Conserved strings in an Ising model with transverse fields on some sites on a pentagon

Each site has a spin ½ with Pauli matrices X, Y, Z, and a string is a product of these. Find the lowest eigenvalue E₀, and the next, of
  (a) H = Z₁Z₂ + Z₁Z₅ + Z₂Z₃ + Z₃Z₄ + Z₄Z₅ − 2X₄
  (b) H = −3Z₁Z₂ − 3Z₁Z₅ − 3Z₂Z₃ − 3Z₃Z₄ − 3Z₄Z₅ − X₁
  (c) H = −Z₁Z₂ − Z₁Z₅ − Z₂Z₃ − Z₃Z₄ − Z₄Z₅ − 2X₃ − 3X₅
  (d) H = −Z₁Z₂ − Z₁Z₅ − Z₂Z₃ − Z₃Z₄ − Z₄Z₅ − 2X₃ − 4X₅

Lower bounds are rounded down. Percentages come from the rounded numbers as printed.

(a) A sum Σ aP of mutually anticommuting strings squares to Σ a², so it is at least −√(Σ a²). Splitting the terms into such groups,
  −2X₄ + Z₃Z₄ ≥ −√(4 + 1) = −√5
  Z₁Z₂ + Z₂Z₃ + Z₁Z₅ + Z₄Z₅ ≥ −4 (term by term)
and E₀ ≥ −4 − √5 ≥ −6.2361.

The independent strings q₁ = Z₁Z₂, q₂ = Z₂Z₃ and q₃ = Z₁Z₅ commute with each other and with every term, so each can be set to ±1. Since Z₄Z₅ = q₁q₂q₃·Z₃Z₄, Z₁Z₂ = q₁, Z₁Z₅ = q₃, Z₂Z₃ = q₂,
  H = q₁ + q₃ + q₂ + (1 + q₁q₂q₃)Z₃Z₄ − 2X₄.
Here Z₃Z₄ and X₄ anticommute. In a sector their sum is traceless, and gives a square root with either sign.

Each row is a sector. Its lowest level is the constant, if any, minus the length of each vector of coefficients.
q₁ q₂ q₃ | constant | coefficients of Z₃Z₄, X₄ | lowest level
+ + + | 3 | (2, −2) | 3 − 2√2 ≈ 0.172
+ + − | 1 | (0, −2) | −1
+ − + | 1 | (0, −2) | −1
+ − − | −1 | (2, −2) | −1 − 2√2 ≈ −3.828
− + + | 1 | (0, −2) | −1
− + − | −1 | (2, −2) | −1 − 2√2 ≈ −3.828
− − + | −1 | (2, −2) | −1 − 2√2 ≈ −3.828
− − − | −3 | (0, −2) | −5

Each choice of the q's and of the roots' signs holds two states. So E₀ = −5, with two states. The next level is −1 − 2√2, and the gap is 4 − 2√2 ≈ 1.1716. The first bound was 25% too low.

(b) Grouping the terms,
  −X₁ − 3Z₁Z₂ ≥ −√(1 + 9) = −√10
  −3Z₂Z₃ − 3Z₃Z₄ − 3Z₁Z₅ − 3Z₄Z₅ ≥ −12 (term by term)
and E₀ ≥ −12 − √10 ≥ −15.1623.

The independent strings q₁ = Z₂Z₃, q₂ = Z₃Z₄ and q₃ = Z₂Z₅ commute with each other and with every term, so each can be set to ±1. Since Z₁Z₅ = q₃·Z₁Z₂, Z₂Z₃ = q₁, Z₃Z₄ = q₂, Z₄Z₅ = q₁q₂q₃,
  H = −3q₁ − 3q₂ − 3q₁q₂q₃ + (−3 − 3q₃)Z₁Z₂ − X₁.
Here Z₁Z₂ and X₁ anticommute. In a sector their sum is traceless, and gives a square root with either sign.

q₁ q₂ q₃ | constant | coefficients of Z₁Z₂, X₁ | lowest level
+ + + | −9 | (−6, −1) | −9 − √37 ≈ −15.083
+ + − | −3 | (0, −1) | −4
+ − + | 3 | (−6, −1) | 3 − √37 ≈ −3.083
+ − − | −3 | (0, −1) | −4
− + + | 3 | (−6, −1) | 3 − √37 ≈ −3.083
− + − | −3 | (0, −1) | −4
− − + | 3 | (−6, −1) | 3 − √37 ≈ −3.083
− − − | 9 | (0, −1) | 8

Each choice of the q's and of the roots' signs holds two states. So E₀ = −9 − √37 ≈ −15.0828, with two states. The next level is −4, and the gap is 5 + √37 ≈ 11.0828. The first bound was 0.53% too low.

(c) Grouping the terms,
  −2X₃ − Z₂Z₃ ≥ −√(4 + 1) = −√5
  −3X₅ − Z₁Z₅ ≥ −√(9 + 1) = −√10
  −Z₁Z₂ − Z₃Z₄ − Z₄Z₅ ≥ −3 (term by term)
and E₀ ≥ −3 − √5 − √10 ≥ −8.3984.

The independent strings q₁ = Z₁Z₂ and q₂ = Z₁Z₄ commute with each other and with every term, so each can be set to ±1. Since Z₄Z₅ = q₂·Z₁Z₅, Z₃Z₄ = q₁q₂·Z₂Z₃, Z₁Z₂ = q₁,
  H = −q₁ + (−1 − q₂)Z₁Z₅ − 3X₅ + (−1 − q₁q₂)Z₂Z₃ − 2X₃.
Here Z₁Z₅ and X₅ anticommute, and Z₂Z₃ and X₃ anticommute, while the two groups commute. In a sector both groups and their product are traceless, so each gives a square root with either sign.

q₁ q₂ | constant | coefficients of Z₁Z₅, X₅ | coefficients of Z₂Z₃, X₃ | lowest level
+ + | −1 | (−2, −3) | (−2, −2) | −1 − 2√2 − √13 ≈ −7.434
+ − | −1 | (0, −3) | (0, −2) | −6
− + | 1 | (−2, −3) | (0, −2) | −1 − √13 ≈ −4.606
− − | 1 | (0, −3) | (−2, −2) | −2 − 2√2 ≈ −4.828

Each choice of the q's and of the roots' signs holds two states. So E₀ = −1 − 2√2 − √13 ≈ −7.4340, with two states. The next level is −6, and the gap is −5 + 2√2 + √13 ≈ 1.4340. The first bound was 13% too low.

(d) Grouping the terms,
  −2X₃ − Z₂Z₃ ≥ −√(4 + 1) = −√5
  −4X₅ − Z₁Z₅ ≥ −√(16 + 1) = −√17
  −Z₁Z₂ − Z₃Z₄ − Z₄Z₅ ≥ −3 (term by term)
and E₀ ≥ −3 − √5 − √17 ≥ −9.3592.

As before,
  H = −q₁ + (−1 − q₂)Z₁Z₅ − 4X₅ + (−1 − q₁q₂)Z₂Z₃ − 2X₃.

q₁ q₂ | constant | coefficients of Z₁Z₅, X₅ | coefficients of Z₂Z₃, X₃ | lowest level
+ + | −1 | (−2, −4) | (−2, −2) | −1 − 2√2 − 2√5 ≈ −8.301
+ − | −1 | (0, −4) | (0, −2) | −7
− + | 1 | (−2, −4) | (0, −2) | −1 − 2√5 ≈ −5.472
− − | 1 | (0, −4) | (−2, −2) | −3 − 2√2 ≈ −5.828

Each choice of the q's and of the roots' signs holds two states. So E₀ = −1 − 2√2 − 2√5 ≈ −8.3006, with two states. The next level is −7, and the gap is −6 + 2√2 + 2√5 ≈ 1.3006. The first bound was 13% too low.